The hyperfine ground state of a quantum dot with 20 nuclei

A spin 1/2, S₁, has H = Σ A S₁·I (model values, MHz) with 4 × ¹¹⁵In (I = 9/2, A = 30), 4 × ²⁷Al (I = 5/2, A = 8) and 12 × ¹¹⁵In (I = 9/2, A = 4). Bound the lowest energy E₀.

Bounds are rounded outwards (lower ones down, upper ones up), term by term in the sums for δ. Errors come from the printed bounds.

E₀ is at least the sum of the minima of H's parts, and for spins a ≤ b a dot product lies between −a(b+1) and ab. Nucleus by nucleus, E₀ ≥ −4×30×(1/2)×(9/2 + 1) − 4×8×(1/2)×(5/2 + 1) − 12×4×(1/2)×(9/2 + 1) = −518.

Call the groups' total spins S₂ to S₄. A star of bonds has no sign problem, so by Perron–Frobenius the ground state has each at its largest size, K = 4×9/2 = 18 for S₂, 4×5/2 = 10 for S₃ and 12×9/2 = 54 for S₄. Lieb–Mattis gives its total spin, S = |18 + 10 + 54 − 1/2| = 163/2. The collinear state gives E₀ ≤ −(1/2)×(30×18 + 8×10 + 4×54) = −418, and group by group E₀ ≥ −30×(1/2)×(18 + 1) − 8×(1/2)×(10 + 1) − 4×(1/2)×(54 + 1) = −439.

Slice the couplings into nested layers, each with one coupling to a sum of spins S(…):
  22 S₁·S₂ ≥ −22×(1/2)×(18 + 1) = −209
  4 S₁·S(2,3) ≥ −4×(1/2)×(28 + 1) = −58
  4 S₁·S(2,3,4) ≥ −4×(1/2)×(82 + 1) = −166
So E₀ ≥ −433.

For spin 1/2 and A > 0 the ground state has every group up and the central spin down, mixed with single flip-flops. Its energy is −ΣAK/2 − δ, where the secular equation reads δ = Σ A²K/(2ΣAK + 2δ − A). Here 2ΣAK = 1672 and A²K = 30²×18 = 16200, 8²×10 = 640, 4²×54 = 864. The right side falls with δ, so upper and lower bounds alternate, starting from half the largest A:
  δ ≤ 15 gives δ ≥ 16200/1672 + 640/1694 + 864/1698 ≥ 9.68 + 0.37 + 0.5 = 10.55
  δ ≥ 10.55 gives δ ≤ 16200/1663.1 + 640/1685.1 + 864/1689.1 ≤ 9.75 + 0.38 + 0.52 = 10.65
So E₀ ≥ −(1672/4 + 10.65) = −428.65, and E₀ ≤ −428.55.

From above, couple spins of sizes a and b to c (a ⊗ b → c), step by step. In a coupled state Sᵢ acts as gᵢS(X) (projection theorem), with g = 1 at first. Joining X to Y adds the energy G times the product S(X)·S(Y), where G = Σ A gᵢgⱼ over the bonds between them:
  Align S(2,3) to 28: g = 5/14 for spin 10 and 9/14 for spin 18.
  S₁ with S(2,3), 1/2 ⊗ 28 → 55/2: product (783.75 − 0.75 − 812)/2 = −14.5, G = 30×(9/14) + 8×(5/14) = 155/7, energy −4495/14; g scales by (0.75 − 14.5)/783.75 = −1/57 and 58/57.
  S(1,2,3) with S₄, 55/2 ⊗ 54 → 163/2: product (6723.75 − 783.75 − 2970)/2 = 1485, G = 4×(−1/57) = −4/57, energy −1980/19.
So E₀ ≤ −4495/14 − 1980/19 < −425.28, with S = 163/2.

Diagonalizing 4 states certifies −428.632 ≤ E₀ ≤ −428.631 MHz. Measured from the upper end, and relative to the 10.631 that it gains below the collinear state, the errors are 841% for nuclei, 97.5% for groups, 41% for layers, 0.18% for δ's lower bound on E₀ and 32% for the coupled state. At total Sᶻ = 163/2, ⟨Sᶻ⟩ ≈ −0.487 for S₁, 17.988 for S₂, 10.000 for S₃ and 53.999 for S₄.